Lehmann's bounds on two ¹Σ⁺ levels of two electrons on charges 2 and 3/2 at R = 1.25 bohr

Two electrons move in the continuum around fixed point charges: X(1) and X(2) are a distance R apart, where R = 1.25. In atomic units Ĥ = h₁ + h₂ + 1/r₁₂, with h = −∇²/2 − 2/r_X(1) − (3/2)/r_X(2). Energies omit the Coulomb energy among the centres, 3/1.25 = 2.4. The point group is C∞v, of whose rotations about the z axis only multiples of 45° are used to sort the states. In the sector ¹Σ⁺ (totally symmetric), the levels are E₀ ≤ E₁ ≤ …, with each multiplet counted once. Enclose the lowest few together.

Energy bounds are rounded outwards (lower ones and ρ down, upper ones up), and certified gaps are rounded up. The height above E₀ and its percentage come from the printed bounds.

The states of h below −0.3 are counted by the eigenvalues above 1 of its Birman–Schwinger kernel. Expanding that in 1300 Sturmians, with a bound on the rest, shows that eigenvalue number 31 is at most 0.938, so there are only 30: 10×σ + 6×π + 3×δ + φ. Gaussian orbitals |i⟩ approximate those, and 2×π + 3×σ more allow for correlation. Bounds on their residuals prove h ≥ Σ eᵢ|i⟩⟨i| − 0.3(1 − P), where P projects on all 37. These are the main ones used below, with their radius about the centre of charge, their mean inverse distance from each kind of centre (which shows where they sit) and their e:

orbital | √⟨r²⟩ | ⟨1/r_X(1)⟩ | ⟨1/r_X(2)⟩ | e
1σ | 0.896 | 1.83 | 1.10 | −3.337
2σ | 1.29 | 1.09 | 1.43 | −2.034
3σ | 2.58 | 0.59 | 0.48 | −1.092
4σ | 3.4 | 0.42 | 0.47 | −0.777
5σ | 2.9 | 0.45 | 0.46 | −0.731
6σ | 5.2 | 0.29 | 0.26 | −0.539

Without repulsion a configuration has its bare energy, the sum of its e. A state with an electron outside P is only known to lie above −3.337 − 0.3 = −3.637, a ceiling on every bound from these orbitals. Bazley's projection restores part of the repulsion: by Cauchy–Schwarz, 1/r₁₂ is at least the operator that is (Q r₁₂ Q)⁻¹ on a set Q of configurations and 0 elsewhere, so that replacement lowers every level.

Alone in Q, a configuration is lifted by 1/⟨r₁₂⟩, which is less than its true ⟨1/r₁₂⟩, while the others stay at their bare energies. The lowest few are:

sector | configuration | bare | ⟨r₁₂⟩ | bare + 1/⟨r₁₂⟩ | ⟨1/r₁₂⟩
¹Σ⁺ | (1σ)² | −3.337 − 3.337 = −6.674 | 1.115 | −5.78 | 1.20
¹Σ⁺ | 1σ 2σ | −3.337 − 2.034 = −5.371 | 1.243 | −4.57 | 1.12
¹Σ⁺ | 1σ 3σ | −3.337 − 1.092 = −4.429 | 2.479 | −4.03 | 0.556
¹Σ⁺ | 1σ 4σ | −3.337 − 0.777 = −4.114 | 3.321 | −3.81 | 0.408
¹Σ⁺ | 1σ 5σ | −3.337 − 0.731 = −4.068 | 2.838 | −3.72 | 0.449
¹Σ⁺ | (2σ)² | −2.034 − 2.034 = −4.068 | 1.568 | −3.43 | 0.904
¹Σ⁺ | 1σ 6σ | −3.337 − 0.539 = −3.876 | 4.893 | −3.67 | 0.283

That projection supplies a ρ ≤ Eₙ. Take the lowest n Ritz functions ψ of K correlated Gaussians, with upper bounds λ and residuals r = (Ĥ − λ)ψ. If their matrix of (Ĥ − x)(Ĥ − ρ) has k negative eigenvalues, then at least k levels lie between x and ρ, so Eₙ₋ₖ > x. That is Lehmann's bound. Even with half its kinetic energy, h is certified to stay above −5.4. So with T the electrons' kinetic energy and any s > 0, Ĥ + c ≥ (T + s)/2 for c = 10.8 + s/2. Dividing the product by Ĥ + c gives a weighted bound, in which (ρ + c)μ takes the place of ‖r‖² when x is near λ, for a certified μ ≥ 2⟨r|(T + s)⁻¹|r⟩. For comparison, "one by one" estimates the gap from applying that to single functions from the top down, each taking as its ρ the better of the result for the level above and Bazley's bound on it.

¹Σ⁺ has 13·14/2 (σ⊗σ) + 8·9/2 (π⊗π) + 3·4/2 (δ⊗δ) + 1·2/2 (φ⊗φ) = 134 configurations. With Q made from the lowest orbitals:

orbitals | size of Q | E₀ ≥ | E₁ ≥ | E₂ ≥
1 | 1 | −5.778 | −5.371 | −4.429
2 | 3 | −5.754 | −4.542 | −4.429
4 | 4 | −5.748 | −4.541 | −4.429
5 | 7 | −5.730 | −4.540 | −4.114
7 | 16 | −5.726 | −4.520 | −4.000
13 | 22 | −5.724 | −4.517 | −3.999
17 | 52 | −5.718 | −4.511 | −3.991
30 | 83 | −5.716 | −4.510 | −3.989
33 | 101 | −5.710 | −4.491 | −3.987
37 | 134 | −5.652 | −4.439 | −3.965

Take n = 2, ρ = −3.965, s = 2 and c = 11.8. In brackets is each Ritz value's gap to its weighted lower bound, with both rounded outwards:

K | λ₀ | λ₁ | seconds
8 | −5.542 (0.878) | −4.308 (1.716) | 0.1
16 | −5.584 (0.147) | −4.358 (0.775) | 0.2
32 | −5.593 (0.032) | −4.375 (0.188) | 0.5
64 | −5.5956 (0.0038) | −4.379 (0.024) | 1.2
128 | −5.59586 (0.00038) | −4.3800 (0.0021) | 4.3
256 | −5.595887 (0.000036) | −4.38007 (0.00026) | 18

At K = 256, the certified gaps compare with the estimates from the matrix's diagonal alone:

level | ‖r‖²/(ρ − λ) | unweighted gap | μ(ρ + c)/(ρ − λ) | weighted gap | one by one
E₀ | 0.112/1.630887 ≈ 0.069 | 0.069 | 7.36×10⁻⁶·7.835/1.630887 ≈ 3.5×10⁻⁵ | 0.000036 | 4.5×10⁻⁵
E₁ | 0.107/0.41507 ≈ 0.26 | 0.26 | 1.31×10⁻⁵·7.835/0.41507 ≈ 0.00025 | 0.00026 | 0.00025

level | leading configurations (uncertified) | best enclosure | height above E₀
E₀ | (1σ)² 95% | [−5.595923, −5.595887] | —
E₁ | 1σ 2σ 88%, 1σ 4σ 7% | [−4.38033, −4.38007] | [1.215557, 1.215853] (±0.012%)